Classical Heisenberg spins on the square lattice, with J₁, J₂ and J₅

The infinite square lattice consists of the integer points (x, y), with metric R² = x² + y². Each site has a classical unit vector S in three dimensions, and H = Σ J Sᵢ·Sⱼ, counting each pair once, with couplings labelled by symmetry class.

class | R² | example | pairs per site
1 | 1 | (0,0) to (1,0) | 2
2 | 2 | (0,0) to (1,1) | 2
5 | 8 | (0,0) to (2,2) | 2

Bound the ground-state energy per site, E₀, for (J₁, J₂, J₅) = (5, −2, 1), (−5, 1, 1), (−6, 1, 1) and (4, 1, 1).

Decimal bounds are rounded outwards (lower ones down, upper ones up). Gaps come from the printed bounds.

The Luttinger–Tisza method relaxes |S| = 1 on every site to ⟨|S|²⟩ = 1 on average. The energy is then a quadratic form in Fourier modes, so E₀ ≥ min λ(k), where λ is Λ = ½ Σ J e^(ik·r), summed over the separations r. Here k·r = ux + vy.
Λ = J₁(cos u + cos v) + 2J₂ cos u cos v + 2J₅ cos 2u cos 2v

Symmetric points of the zone give:
k₁ = (0°, 0°): 2J₁ + 2J₂ + 2J₅
k₂ = (180°, 0°): 2J₅ − 2J₂
k₃ = (180°, 180°): 2J₂ + 2J₅ − 2J₁

For (5, −2, 1), in terms of each class's mean C = ⟨Sᵢ·Sⱼ⟩, the energy per site is E = 10C₁ − 4C₂ + 2C₅ ≥ −16. A squared sum of the spins a, b, c, … of a cluster is never negative, and averaging it over the cluster's symmetry images constrains these means. Brackets give the classes of its pairs. Elaborate squares can do better than simple ones, but are listed only where they match the best bound from λ.
On the straight row a (0,0), b (1,1), c (2,2) [ab, bc in class 2; ac in 5], ⟨|a − 2b + c|²⟩ = 6 − 8C₂ + 2C₅, so L₁ = 3 − 4C₂ + C₅ ≥ 0.
On the square a (0,0), b (1,0), c (0,1), d (1,1) [ab, ac, bd, cd in 1; ad, bc in 2], ⟨|a + b + c + d|²⟩ = 4 + 8C₁ + 4C₂, so L₂ = 1 + 2C₁ + C₂ ≥ 0. So E + 12 = 2L₁ + 4L₂ + 2(1 + C₁) ≥ 0.
In floating point, λ = 8, 6, −12 at the symmetric points. The least found is −12, at k₃.
Collinear spins at azimuth k·r on the site at r, with k = (180°, 180°), all at polar angle 90° (as whenever none is given), have C = (−1, 1, 1) and E = −12. So E₀ = −12. Relative to the size of the upper bound, the gaps were 33% (bonds) and 0 (squares). The lower bound used only ⟨|S|²⟩ = 1, so it holds for every mode. The uniform mode has eigenvalue 8, so at magnetization M, E ≥ −12 + 20M², and a field h ≥ 40, which adds −hM, saturates the spins.

For (−5, 1, 1), E = −10C₁ + 2C₂ + 2C₅ ≥ −14.
On the sites of L₁, L₃ = ⟨|a − b + c|²⟩ = 3 − 4C₂ + 2C₅ ≥ 0.
On the sites of L₂, ⟨|a − b − c + d|²⟩ = 4 − 8C₁ + 4C₂, so L₄ = 1 − 2C₁ + C₂ ≥ 0. So E + 31/4 = (3/4)L₃ + 5L₄ + (1/2)(1 + C₅) ≥ 0.
Here λ = −6, 0, 14 at the symmetric points. A numerical search suggests the line k = (q, 0). Along it, with t = cos q, λ = 4t² − 3t − 7, which is least at t = 3/8, where it is −121/16. The least found is −7.5625, at k = (68°, 0°). A grid of N steps along each reciprocal period misses at most B(2π/N)²/8, where B sums bounds on Λ's second derivatives in those phases. With B = 30, the grids N = 8, 64, 8192 (refined only where needed, in interval arithmetic) have the least λ = −7.1213, −7.5623, −7.5625, and so prove E₀ ≥ −9.5, −7.599, −7.5626.
Coplanar spins with k = (68°, 0°) have C = (0.6873, 0.3746, −0.7193) and E ≤ −7.5624. So −7.5626 ≤ E₀ ≤ −7.5624. The gaps were 85% (bonds), 2.5% (squares) and 0.0026% (Luttinger–Tisza, all from the grid and rounding).

For (−6, 1, 1), E = −12C₁ + 2C₂ + 2C₅ ≥ −16. Better, E + 9 = L₃ + 6L₄ ≥ 0.
Here λ = −8, 0, 16 at the symmetric points. A numerical search suggests the line k = (q, 0). Along it, with t = cos q, λ = 4t² − 4t − 8, which is least at t = 1/2, where it is −9. The least found is −9, at k = (60°, 0°).
Coplanar spins with k = (60°, 0°) have C = (3/4, 1/2, −1/2) and E = −9. So E₀ = −9. The gaps were 78% (bonds) and 0 (squares).

For (4, 1, 1), E = 8C₁ + 2C₂ + 2C₅ ≥ −12.
On the sites of L₁, L₅ = ⟨|2a − b + 2c|²⟩ = 9 − 8C₂ + 8C₅ ≥ 0. So E + 25/4 = 4L₂ + (1/4)L₅ ≥ 0.
Here λ = 12, 0, −4 at the symmetric points. A numerical search suggests the line k = (180°, q). Along it, with t = cos q, λ = 4t² + 2t − 6, which is least at t = −1/4, where it is −25/4. The least found is −25/4, at k = (180°, 104.5°).
Coplanar spins with k = (180°, 104.5°) have C = (−0.6251900, 0.2503800, −0.8746197) and E ≤ −6.2499. So −25/4 ≤ E₀ ≤ −6.2499. The gaps were 92% (bonds) and 0.0016% (squares, at the level of rounding).